The first gap of a non-separable three-dimensional optical lattice, without searching the zone

An atom in the infinite continuum has H = −(∂x² + 0.75∂y² + ∂z²) + V, of period 2π in each coordinate, with

V = −0.6 C₁ − 0.8 C₂ − 0.5 C₃ + 0.1 C₄ + 0.05 C₅ − 0.2 C₆ − 0.1 C₇
C₁ = cos x
C₂ = cos y
C₃ = cos z
C₄ = cos x cos z
C₅ = cos y cos z
C₆ = cos 2x cos y
C₇ = cos x cos 2y cos z

All quantities are dimensionless, and Eₙ(k) is the nth Bloch level. Bound Δ = min E₂(k) − max E₁(k).

Bounds are rounded outwards (lower ones down, upper ones up). Percentages and bounds on Δ come from the printed numbers.

First compare with separable potentials. For factors in [−1, 1], a product falls short of 1 by at most the sum of their shortfalls, and is at most the mean of their squares. Both bounds are exact at the origin:

−1 + cos x + cos z ≤ C₄ ≤ 1/2 + (1/4) cos 2x + (1/4) cos 2z
−1 + cos y + cos z ≤ C₅ ≤ 1/2 + (1/4) cos 2y + (1/4) cos 2z
−1 + cos 2x + cos y ≤ C₆ ≤ 1/2 + (1/4) cos 4x + (1/4) cos 2y
−2 + cos x + cos 2y + cos z ≤ C₇ ≤ 1/2 + (1/6) cos 2x + (1/6) cos 4y + (1/6) cos 2z
V ≥ V₋ = −0.3 − 0.5 cos x − (1/60) cos 2x − 0.05 cos 4x − 0.75 cos y − 0.05 cos 2y − (1/60) cos 4y − 0.35 cos z − (1/60) cos 2z
V ≤ V₊ = 0.475 − 0.7 cos x − 0.175 cos 2x − cos y − 0.0875 cos 2y − 0.6 cos z + 0.0375 cos 2z

Their bands are sums of one-dimensional bands, whose edges are periodic or antiperiodic levels. Leaving out the constants:

axis | V₋: band 1 starts above | V₋: band 2 starts above | V₊: band 1 ends below
x | −0.116 | 0.466 | −0.182
y | −0.294 | 0.458 | −0.456
z | −0.059 | 0.409 | −0.083

So E₁ ≤ 0.475 − 0.182 − 0.456 − 0.083 = −0.246 and, exciting along z, E₂ ≥ −0.3 − 0.116 − 0.294 + 0.409 = −0.301. These bounds overlap, so they don't decide whether there is a gap.

Next put walls at x, y, z = ±π. Every Bloch state is allowed by free (Neumann) walls, and every state within hard (Dirichlet) walls obeys any Bloch condition. So at all k, E₂ is at least the second free level N₂, and E₁ at most the first hard level D₁. The box's states separate by parity. Term by term V ≥ −(0.6×1 + 0.8×1 + 0.5×1 + 0.1×1 + 0.05×1 + 0.2×1 + 0.1×1) = −2.35, and subdividing the cell proves V ≥ v = −2.06.

The factor cosⁿ(x/2) vanishes on the walls, and has ⟨−∂x²⟩ = n²/(8n − 4) and ⟨cos hx⟩ = n!²/[(n − h)!(n + h)!]. The product with n = 2, 2 and 1 has kinetic energy 1/3 + 1/4 + 1/4, and ⟨C₁⟩ = 2/3, ⟨C₂⟩ = 2/3, ⟨C₃⟩ = 1/2, ⟨C₄⟩ = 1/3, ⟨C₅⟩ = 1/3, ⟨C₆⟩ = 1/9 and ⟨C₇⟩ = 1/18. So D₁ ≤ −0.327, which with the bound from V₋ gives Δ ≥ 0.026.

N₂ is the least of the second all-even free level and the other parities' lowest ones.

In large bases of sines and cosines, Ritz's method and a Schur complement, with V ≥ −2.06 on the omitted functions, give:

walls | first function | its energy | lowest level | second level
free | 1 | 0 | [−0.575, −0.574] | [0.571, 0.572]
free | sin(z/2) | 0.5 | [−0.04997, −0.04996] | –
free | sin(y/2) | 0.5875 | [0.201, 0.202] | –
free | sin(x/2) | 0.55 | [0.086, 0.087] | –
free | sin(y/2) sin(z/2) | 1.1 | [0.740, 0.741] | –
free | sin(x/2) sin(z/2) | 1.075 | [0.662, 0.663] | –
free | sin(x/2) sin(y/2) | 1.1375 | [0.810, 0.811] | –
free | sin(x/2) sin(y/2) sin(z/2) | 1.675 | [1.425, 1.426] | –
hard | cos(x/2) cos(y/2) cos(z/2) | −0.225 | [−0.38238, −0.38237] | –

So N₂ ≥ −0.04997, from the sin(z/2) level, D₁ ≤ −0.38237, and Δ ≥ 0.33240. Conversely, E₂ ≤ −0.04996 at k = (0, 0, 1/2) and E₁ ≥ −0.38238 at (1/2, 1/2, 1/2), so Δ ≤ 0.33242. Reflected in the walls, a box's states are Bloch states, and here the walls lose nothing within the precision. Smaller bases, with at least one function for each level, fall short of that upper bound on Δ as follows.

kinetic energy up to | free functions | N₂ ≥ | D₁ ≤ | Δ ≥ | relative shortfall | time
1 | 13 | −1.10 | −0.22 | −0.88 | 365% | 41 ms
2.5 | 36 | −0.10 | −0.30 | 0.20 | 40% | 0.1 s
5 | 88 | −0.0505 | −0.3778 | 0.3273 | 1.5% | 47 ms
10 | 213 | −0.04997 | −0.38231 | 0.33234 | 0.024% | 53 ms
20 | 548 | −0.04997 | −0.38237 | 0.33240 | 0.0060% | 0.1 s

Moving one pair of walls to 0 and 2π gives N₂ ≥ −0.506 and D₁ ≤ 0.198 for x; N₂ ≥ −0.555 and D₁ ≤ 0.382 for y; N₂ ≥ −0.475 and D₁ ≤ 0.03 for z. Each of these fails to separate the bands.